Glauber dynamics of the Ising antiferromagnet in a field on the triangular lattice with a site on every edge

Every site of the triangular lattice with a site on every edge (each corner site has 6 neighbours; each edge site has 2 neighbours) has a spin + or −. A configuration's weight has a factor 1/2 per bond with equal spins and 2 per +. At rate 1 each site is redrawn given the rest. Bound the generator's least nonzero decay rate Δ, for all large periodic systems whose sides are multiples of 6 cells.

All bounds and ranges are rounded outwards (lower limits down, upper ones up). The percentage width comes from the printed bounds.

Dobrushin's bound. A one-site difference between two coupled copies heals at rate 1. It spreads to a neighbour no faster than its influence, the total variation by which it changes that neighbour's law. So Δ ≥ 1 − Σ influence. Throughout, outside neighbours are treated as independent, even if shared or adjacent, which only adds cases. A site's law, as one neighbour (the partner) changes, with one row for each value of its odds:
other neighbours | odds +:− without the partner | P(+) if the partner is +, − | influence
corner site:
+++++ | 1:16 | 1/33, 1/9 | 8/99
++++− | 1:4 | 1/9, 1/3 | 2/9
+++−− | 1:1 | 1/3, 2/3 | 1/3
++−−− | 4:1 | 2/3, 8/9 | 2/9
+−−−− | 16:1 | 8/9, 32/33 | 8/99
−−−−− | 64:1 | 32/33, 128/129 | 32/1419
edge site:
+ | 1:1 | 1/3, 2/3 | 1/3
− | 4:1 | 2/3, 8/9 | 2/9
Here weighting corner and edge sites 7:4 multiplies each term by the neighbour's weight over the site's, and 1 − max((24/7)·1/3, (7/2)·1/3) is −1/6, so it fails.

Pairs. Minus the generator is a sum H of projectors hₓ = 1 − (conditional average over site x), which commute unless adjacent, so H² ≥ H + Σ{h,h′} over bonds. Also {h,h′} ≥ −c(th + h′/t) for any t > 0, with c the two sites' maximal correlation given the rest. The largest distinct values:
their odds without each other | joint weights | c²
1:1, 1:1 | [[1,2], [2,1]] | 3²/(3·3·3·3) = 1/9
So the largest c equals the largest influence, and this gains nothing on Dobrushin.

The coefficient of h may depend on the other sites, which h leaves alone. An exact check shows {h,h′} + ah + a′h′ ≥ 0 with these a, listed by the site's odds without its partner, for partner +, −:
corner site: 1:16 → 0.1611, −0.0169; 1:4 → 0.1967, 0.0755; 1:1 → 0.2039, 0.1924; 4:1 → 0.1298, 0.2235; 16:1 → 0.0364, 0.1938; 64:1 → −0.0021, 0.1611
edge site: 1:1 → 0.4832, 0.6445; 4:1 → 0.322, 0.4832
Over its bonds, a site's a add up, for example, to −0.0169 + 5·0.1967 = 0.9666 amid +++++− (corner); 2·0.0755 + 4·0.2039 = 0.9666 amid ++++−− (corner); 3·0.1924 + 3·0.1298 = 0.9666 amid +++−−− (corner); 4·0.2235 + 2·0.0364 = 0.9668 amid ++−−−− (corner); 5·0.1938 − 0.0021 = 0.9669 amid +−−−−− (corner); 2·0.4832 = 0.9664 amid ++ (edge); 0.6445 + 0.322 = 0.9665 amid +− (edge); 2·0.4832 = 0.9664 amid −− (edge). The largest possible sum is 0.9669, so Δ ≥ 0.0331.

Clusters. A semidefinite program shares the products in H² among the bonds and the connected sets of k sites, so that each set's Σb{h,h′} + Σah is ≥ 0 for every boundary. Then Δ ≥ 1 − Σa, summed over the sets that contain a site.
k | shapes | boundary cases | Δ ≥ (each a constant) | Δ ≥ (each a depends on the neighbours) | unknowns in the latter | seconds
2 | 1 | 12 | fails (≈ −0.15) | 0.0336 | 16 | 0.02
3 | 2 | 48 | fails (≈ −0.044) | 0.0812 | 54 | 0.2
4 | 2 | 88 | 0.00703 | 0.0998 | 84 | 0.6
5 | 4 | 259 | 0.0324 | 0.113 | 158 | 13
Without the positive products of non-neighbours, k = 5 gives 0.0641.

Upper bound. Δ ≤ ⟨H²⟩/⟨H⟩ for any test function. Take Σεₓuₓ, with u = 1, −1 on +, − and ε alternating in sign, of size 2:1 on corner and edge sites. With dₓ = hₓuₓ, the ratio is 1 + 2Σ_bonds Re(ε*ε′)⟨dd′⟩/Σ_sites |ε|²⟨d²⟩. Each average lies between its extremes over all boundary conditions of a surrounding patch:
patch | ⟨d²⟩ corner | ⟨d²⟩ edge | ⟨dd′⟩ | Δ ≤
8 sites (0.02 s) | 0.374 to 0.584 | 0.486 to 0.886 | 0.085 to 0.194 | 0.592
10 sites (0.02 s) | 0.381 to 0.584 | 0.499 to 0.875 | 0.087 to 0.19 | 0.580
14 sites (0.04 s) | 0.394 to 0.581 | 0.538 to 0.809 | 0.094 to 0.168 | 0.526
20 sites (0.7 s) | 0.411 to 0.574 | 0.547 to 0.805 | 0.1 to 0.165 | 0.491
Per cell, the last is 1 + (−24·0.1)/(4·0.574 + 3·0.805). So 0.113 ≤ Δ ≤ 0.491, a width of 77% of the upper bound.